A particle on a graph of six sites and eight bonds with one lead

A particle hops with amplitude −1 along the bonds 1–2, 1–3, 2–4, 2–5, 3–4, 3–5, 4–6, 5–6, and along semi-infinite chains: one at site 5. The graph's sites have energies ε, and the chains' sites 0. Is the bottom of the spectrum, E₀, a bound state below the band edge −2?
  (a) ε = (3, 0, 1, 1, 0, 2)
  (b) ε = (0, −1, 0, 1, 1, 0)
  (c) ε = (0, 1, 0, 0, 0, 1)
  (d) ε = (0, 1, 0, 1, 0, 0)

Bounds are rounded outwards (lower ones down, upper ones up). Percentages come from the rounded numbers as printed.

(a) No hopping is positive, so for any positive ψ, H minus the ratios Hψ/ψ is a sum of squares. The least ratio is therefore a lower bound, even if ψ is not normalizable. Let ψ change by a factor x with each step out along a chain, where the ratio is then −x − 1/x. With x = 7/12 and ψ = (7, 21, 15, 14, 27, 10), Hψ on the graph is
  21 − 21 − 15 = −15, −7 − 14 − 27 = −48, 15 − 7 − 14 − 27 = −33, 14 − 21 − 15 − 10 = −32, −21 − 15 − 10 − 63/4 = −247/4, 20 − 14 − 27 = −21
The least ratio is −247/108 there and −193/84 outside, so E₀ ≥ −193/84 ≥ −2.2977.

For an upper bound, take x = 3/5 and ψ = (2, 6, 4, 4, 8, 3). A chain at site i has the amplitudes ψᵢx, ψᵢx², …, which add ψᵢ²x²/(1 − x²) to the squared norm and −2ψᵢ²x/(1 − x²) to the energy. Over the chains Σψᵢ² = 64, so ⟨H⟩ = [−2(12 + 8 + 24 + 48 + 16 + 32 + 12 + 24) + 12 + 16 + 16 + 18 − 64·(15/8)]/[145 + 64·(9/16)] = −410/181 ≤ −2.2651. As that is below −2, the particle binds.

Hence −2.2977 ≤ E₀ ≤ −2.2651, a gap of 12% of the trial state's binding energy (2.2651 − 2 = 0.2651). Numerically (uncertified) E₀ ≈ −2.2680, so the lower bound has 91% of the slack.

(b) With x = 3/7 and ψ = (14, 24, 15, 13, 15, 10), Hψ is
  −24 − 15 = −39, −24 − 14 − 13 − 15 = −66, −14 − 13 − 15 = −42, 13 − 24 − 15 − 10 = −36, 15 − 24 − 15 − 10 − 45/7 = −283/7, −13 − 15 = −28
The least ratio is −14/5 there and −58/21 outside, so E₀ ≥ −14/5 = −2.8.

For an upper bound, take x = 3/7 and ψ = (5, 9, 6, 5, 6, 4). Over the chains Σψᵢ² = 36, so ⟨H⟩ = [−2(45 + 30 + 45 + 54 + 30 + 36 + 20 + 24) − 81 + 25 + 36 − 36·(21/20)]/[219 + 36·(9/40)] = −2086/757 ≤ −2.7556. As that is below −2, the particle binds.

Hence −2.8 ≤ E₀ ≤ −2.7556, a gap of 5.9% of the trial state's binding energy (2.7556 − 2 = 0.7556). Numerically E₀ ≈ −2.7599, so the lower bound has 90% of the slack.

(c) With x = 1/2 and ψ = (10, 11, 15, 13, 16, 8), Hψ is
  −11 − 15 = −26, 11 − 10 − 13 − 16 = −28, −10 − 13 − 16 = −39, −11 − 15 − 8 = −34, −11 − 15 − 8 − 8 = −42, 8 − 13 − 16 = −21
The least ratio is −21/8 there and −5/2 outside, so E₀ ≥ −21/8 = −2.625.

For an upper bound, take x = 1/2 and ψ = (4, 4, 6, 5, 6, 3). Over the chains Σψᵢ² = 36, so ⟨H⟩ = [−2(16 + 24 + 20 + 24 + 30 + 36 + 15 + 18) + 16 + 9 − 36·(4/3)]/[138 + 36·(1/3)] = −389/150 ≤ −2.5933. As that is below −2, the particle binds.

Hence −2.625 ≤ E₀ ≤ −2.5933, a gap of 5.3% of the trial state's binding energy (2.5933 − 2 = 0.5933). Numerically E₀ ≈ −2.5963, so the lower bound has 91% of the slack.

(d) With x = 1/2 and ψ = (14, 15, 20, 14, 24, 15), Hψ is
  −15 − 20 = −35, 15 − 14 − 14 − 24 = −37, −14 − 14 − 24 = −52, 14 − 15 − 20 − 15 = −36, −15 − 20 − 15 − 12 = −62, −14 − 24 = −38
The least ratio is −13/5 there and −5/2 outside, so E₀ ≥ −13/5 = −2.6.

For an upper bound, take x = 1/2 and ψ = (4, 4, 6, 4, 7, 4). Over the chains Σψᵢ² = 49, so ⟨H⟩ = [−2(16 + 24 + 16 + 28 + 24 + 42 + 16 + 28) + 16 + 16 − 49·(4/3)]/[149 + 49·(1/3)] = −79/31 ≤ −2.5483. As that is below −2, the particle binds.

Hence −2.6 ≤ E₀ ≤ −2.5483, a gap of 9.4% of the trial state's binding energy (2.5483 − 2 = 0.5483). Numerically E₀ ≈ −2.5515, so the lower bound has 94% of the slack.